A Landau-level droplet of seven spin-polarized fermions at L = 36 with second-level Coulomb repulsion: bounds from smaller clusters

Seven spin-polarized fermions in the plane are restricted to one Landau level, with orbitals of angular momentum 0, 1, 2, … and total angular momentum L = 36, which leaves 131 states. A pair of relative angular momentum m (odd) has the energy V_m = [(2m − 1)!!/(2m)!!] (8m − 3)(8m − 11)/[16(2m − 1)(2m − 3)], which is 1/r in the n = 1 level, scaled. Bound the least interaction energy E.

Bounds are rounded outwards (lower ones down, upper ones up), the certificate's constant down, and the first term of each S(x) up. Gaps come from the printed numbers.

The energy is Σ V_m n_m, where n_m ≥ 0 is the mean number of pairs with that m, so conditions on the n_m bound it from below. The m of the 21 pairs sum to 7/2 times the part of L that isn't in the centre of mass, so Σ m n_m ≤ 7·36/2 = 126, a mean m ≤ 6. The optimum, on the convex hull of V_m, is n₅ = 10.5 and n₇ = 10.5, with V₅ = 1073/4096 and V₇ ≈ 0.2184, so E ≥ 10.5·(1073/4096) + 10.5·0.2184 → 5.04.

The guiding-centre structure factor at wave number √x is a mean square. Averaged over directions, that says S(x) = 3.5 exp(x/2) + Σ n_m L_m(x) ≥ 0, with Laguerre's L_m. With the first term rounded up, that optimum has S(0.6) ≈ 4.73 + 10.5·(−0.534) + 10.5·(−0.504) ≈ −6.2. Imposing it at 19 points up to x = 5 gives 5.81, at n₁ ≈ 4.42, n₅ ≈ 9.56, n₉ ≈ 1.75 and n₁₁ ≈ 5.28 (rounded afterwards). The rounded certificate is V_m ≥ 0.4189 − 0.0184 m + 0.141 L_m(0.5) + 0.000685 L_m(5) for m = 1, 3, …, 35, so E ≥ 21·0.4189 − 0.0184·126 − 0.141·4.5 − 0.000685·42.64 ≥ 5.81.

Clusters give another bound. Let e_k(M) be the least energy of k particles with angular momentum M. Any k of the seven have the same energy per pair as the whole, and a mean internal M ≤ 36(k − 1)/6, so the lower convex hull of e_k over all M ≤ 36 bounds that energy. Only M near the mean are listed, but the hull also takes in the others, bounded by diagonalization or by the hull for k − 1.
k = 3, mean M ≤ 12: for M = 7 to 17, e₃ ≥ 1.0704, 0.9849, 0.8801, 0.8801, 0.8495, 0.7437, 0.7437, 0.7316, 0.6518, 0.6518, 0.6419. The hull rests on M = 12, so E ≥ (21/3)·0.7437 ≥ 5.20.
k = 4, mean M ≤ 18: for M = 13 to 23, e₄ ≥ 1.8956, 1.8069, 1.8069, 1.7238, 1.6782, 1.5858, 1.5858, 1.5417, 1.5102, 1.4134, 1.4134. The hull rests on M = 18, so E ≥ (21/6)·1.5858 ≥ 5.55.
k = 5, mean M ≤ 24: for M = 19 to 29, e₅ ≥ 3.0861, 2.9936, 2.9936, 2.9096, 2.8179, 2.7761, 2.697, 2.6742, 2.6184, 2.5606, 2.5345. The hull rests on M = 20 and 25, so E ≥ (21/10)·[(1/5)·2.9936 + (4/5)·2.697] ≥ 5.78.
k = 6, mean M ≤ 30: for M = 25 to 35, e₆ ≥ 4.5983, 4.5244, 4.4158, 4.4158, 4.3222, 4.2491, 4.1585, 4.1219, 4.0406, 4.0306, 3.9351. The hull rests on M = 27 and 31, so E ≥ (21/15)·[(1/4)·4.4158 + (3/4)·4.1585] ≥ 5.91.

From above, the best single configuration, in the orbitals 2, 3, 4, 5, 6, 7, 9, has n₁, n₃, …, n₁₅ ≈ 4.82, 3.26, 3.46, 3.37, 2.81, 1.87, 1.02, 0.39 and, from all its unrounded n_m, E ≤ 6.14. Diagonalization gives 3.69, 4.86, 3.76, 2.82, 2.09, 1.45, 1.02, 0.75 and E ≤ 6.06.
bound | largest matrix | E ≥ | gap/6.06 | time
pairs | 1 | 5.04 | 17% | –
pairs and S(x) | 1 | 5.81 | 4.1% | 7 ms
k = 3 | 24 | 5.20 | 14% | 10 ms
k = 4 | 84 | 5.55 | 8.4% | 20 ms
k = 5 | 427 | 5.78 | 4.6% | 0.1 s
k = 6 | 331 | 5.91 | 2.5% | 70 ms

For L = 33 to 38, the best of these methods, rerun at each L, put E in [6.13, 6.26], [6.06, 6.19], [5.98, 6.06], [5.91, 6.06], [5.83, 5.99], [5.76, 5.89].